Anticommutation bounds for Ising bonds with mixed axes in a field on a 10-site fragment of the square lattice

With Pauli matrices X, Y, Z on 10 sites, H is the sum of
−XᵢXⱼ on i–j = 2–3, 3–4, 9–10
−ZᵢZⱼ on i–j = 1–2, 2–6, 3–7, 4–5, 4–8, 5–9, 6–7, 7–8, 8–9
−Zᵢ on every site
Bound its lowest eigenvalue E₀.

Bounds, including those on the stars' eigenvalues, are rounded outwards (lower ones down, upper ones up). Percentages come from the printed bounds.

The 22 terms alone give E₀ ≥ −22×1 = −22. If strings P anticommute in pairs, (Σ cP)² = Σ c². Split H into such groups, and add up their minima:
  −X₂X₃ − Z₁Z₂ ≥ −√2
  −X₃X₄ − Z₄Z₅ ≥ −√2
  −X₉X₁₀ − Z₅Z₉ ≥ −√2
  the 16 terms left, one by one, ≥ −16
So E₀ ≥ −3×√2 − 16×1 ≥ −20.243.

Halving some terms between two groups does better:
  −0.5X₂X₃ − Z₂Z₆ ≥ −√1.25
  −0.5X₂X₃ − Z₂ ≥ −√1.25
  −0.5X₃X₄ − Z₃ ≥ −√1.25
  −0.5X₃X₄ − Z₄ ≥ −√1.25
  −0.5X₉X₁₀ − Z₉ ≥ −√1.25
  −0.5X₉X₁₀ − Z₁₀ ≥ −√1.25
  the 13 terms left, one by one, ≥ −13
So E₀ ≥ −6×√1.25 − 13×1 ≥ −19.709.

Or split H into stars, each with the field on a site and half of each of its bonds. Their lowest eigenvalues are at least −1.5 for {1}, −2.062 for {2,4,9}, −1.803 for {3}, −2 for {5,6}, −2.5 for {7,8} and −1.119 for {10}, so E₀ ≥ −19.608.

From above, take a stabilizer state with Z₁ = Z₂ = Z₃ = Z₄ = Z₅ = Z₆ = Z₇ = Z₈ = Z₉ = Z₁₀ = +1. Then Z₁Z₂ = Z₁·Z₂ = +1, Z₂Z₆ = Z₂·Z₆ = +1, Z₃Z₇ = Z₃·Z₇ = +1, Z₄Z₅ = Z₄·Z₅ = +1, Z₄Z₈ = Z₄·Z₈ = +1, Z₅Z₉ = Z₅·Z₉ = +1, Z₆Z₇ = Z₆·Z₇ = +1, Z₇Z₈ = Z₇·Z₈ = +1 and Z₈Z₉ = Z₈·Z₉ = +1. The other 3 terms average 0, as each anticommutes with one of these (X₂X₃ with Z₂, X₃X₄ with Z₃, X₉X₁₀ with Z₉). So E₀ ≤ −19×1 = −19.

Diagonalization certifies −19.32241 ≤ E₀ ≤ −19.32240. Relative to that upper bound, the groups are 2.0% off, the stars 1.5% and the stabilizer state 1.7%. A moment bound minimizes ⟨H⟩ requiring only ⟨O†O⟩ ≥ 0, for O in the span of 1 and:
  the 30 single Paulis (63 moments after symmetry): E₀ ≥ −19.483, 0.83% off
  the 22 terms, knowing only which anticommute (Lovász): E₀ ≥ −19.370, 0.25% off
  the terms, with their true products (189 moments): E₀ ≥ −19.370, 0.25% off
  + all strings on a site or bond (330 moments, 0.1 s): E₀ ≥ −19.32241, <0.001% off
  + products of touching terms (499 moments, 0.2 s): E₀ ≥ −19.32241, <0.001% off
  + products of any two terms (1875 moments, 8 s): E₀ ≥ −19.32241, <0.001% off

Uncertified means of each type of term:
term | Lovász | last relaxation | a ground state
XX | 0.243 | 0.214 | 0.214
ZZ | 0.977 | 0.980 | 0.980
Z | 0.985 | 0.986 | 0.986